Is there a bond in the 3dπg state of He₂³⁺?

An electron in ℝ³ has H = −½Δ − 2/r_A − 2/r_B in atomic units, with A and B fixed R apart. In ξ = (r_A+r_B)/R and η = (r_B−r_A)/R, the level that becomes 3d in the united atom, 3dπg, has axial angular momentum m = 1, no node in ξ and one node in η. With its energy E(R), does W = E + 4/R have a well, or dip under its limit at infinite R?

Bounds are rounded outwards (lower ones down, upper ones up), with R²E rounded down, distances after "good to" up and chords' coefficients to the nearest. The percentage and the limit on t come from the printed numbers, and are rounded down.

At large R, 3dπg becomes the antisymmetric pair of n = 2 parabolic states with n₁ = 0, n₂ = 0, at −1/2. There W ≈ −1/2 + 2/R + 3/R³ (uncertified), which repels at long range through the charges 2 and 1 of the fragments.

With E = −2p²/R², 2r_Ar_B(H−E) is the sum of X = −∂(ξ²−1)∂ + 1/(ξ²−1) + p²(ξ²−1) − 4Rξ on ξ > 1 and Y = −∂(1−η²)∂ + 1/(1−η²) + p²(1−η²) on |η| < 1. X's lowest eigenvalue α and Y's second β grow with p and cancel at the level, so 3dπg lies above a trial energy exactly when α + β > 0 there. On Laguerre and Legendre series, X and Y are diagonal plus a sum of squares. Dropping the squares beyond a cut gives exact floors under α and β, and zeroing the coefficients beyond it gives ceilings. At R = 38.2, cuts at N Laguerre and L Legendre terms of the right parity give:
N | L | W ≥ | W ≤ | above −1/2?
2 | 3 | −1.1467 | −0.3536 | undecided
2 | 4 | −0.7722 | −0.4135 | undecided
2 | 5 | −0.5185 | −0.4394 | undecided
2 | 6 | −0.4555 | −0.4463 | yes
2 | 7 | −0.4484 | −0.4474 | yes
2 | 8 | −0.4477 | −0.4475 | yes

By the virial theorem the product RE falls as R grows, with slope −⟨−½Δ⟩. So a floor under E at R keeps W ≥ −1/2 inwards as far as (RE + 4)/(−1/2). From R = 50:
E(50) ≥ −0.54, so RW ≥ 50×(−0.54) + 4 = −23, good to 46.
E(46) ≥ −0.544, so RW ≥ 46×(−0.544) + 4 = −21.024, good to 42.1.
E(42.1) ≥ −0.548, so RW ≥ 42.1×(−0.548) + 4 = −19.0708, good to 38.2.
E(38.2) ≥ −0.553, so RW ≥ 38.2×(−0.553) + 4 = −17.1246, good to 34.3.
E(34.3) ≥ −0.559, so RW ≥ 34.3×(−0.559) + 4 = −15.1737, good to 30.4.
E(30.4) ≥ −0.566, so RW ≥ 30.4×(−0.566) + 4 = −13.2064, good to 26.5.
E(26.5) ≥ −0.576, so RW ≥ 26.5×(−0.576) + 4 = −11.264, good to 22.6.
E(22.6) ≥ −0.589, so RW ≥ 22.6×(−0.589) + 4 = −9.3114, good to 18.7.
E(18.7) ≥ −0.607, so RW ≥ 18.7×(−0.607) + 4 = −7.3509, good to 14.8.
E(14.8) ≥ −0.635, so RW ≥ 14.8×(−0.635) + 4 = −5.398, good to 10.8.
E(10.8) ≥ −0.684, so RW ≥ 10.8×(−0.684) + 4 = −3.3872, good to 6.8.
E(6.8) ≥ −0.777, so RW ≥ 6.8×(−0.777) + 4 = −1.2836, good to 2.6.
E(2.6) ≥ −0.919, so RW ≥ 2.6×(−0.919) + 4 = 1.6106, which isn't negative.
These 13 steps (40 ms) prove W ≥ −1/2 for all R ≤ 50. They exclude neither a well above −1/2 nor one beyond 50. The 2/R alone would allow steps of 2/(1/2) ≈ 4; the first is 4, and the shortest but the last 3.9.

As the lowest level of its symmetry, 3dπg also has a concave R²E, since in lengths scaled by R it is the minimum of expectation values that are linear in R. So its chords are floors, and 6 of them (with coefficients shown rounded) do the same work:
0 to 2: R²E from 0 to −3.7, so W ≥ 2.15/R ≥ 1.07500
2 to 5: R²E from −3.7 to −21, so W ≥ 7.83333/R² − 1.76667/R ≥ −0.04000
5 to 10: R²E from −21 to −69.76, so W ≥ 27.76/R² − 5.752/R ≥ −0.29797
10 to 20: R²E from −69.76 to −239.9, so W ≥ 100.38/R² − 13.014/R ≥ −0.42181
20 to 30: R²E from −239.9 to −509.93, so W ≥ 300.16/R² − 23.003/R ≥ −0.44072
30 to 50: R²E from −509.93 to −1349.95, so W ≥ 750.1/R² − 38.001/R ≥ −0.48130

At R = 38.2, E ≤ −0.55231 lies at least 0.0523 under −1/2, which is at least 49.9% of the repulsion 4/38.2. Multiplying both charges by t and dividing R by t multiplies E by t² and the repulsion by t³, so 3dπg would dip under its limit for t < 0.499.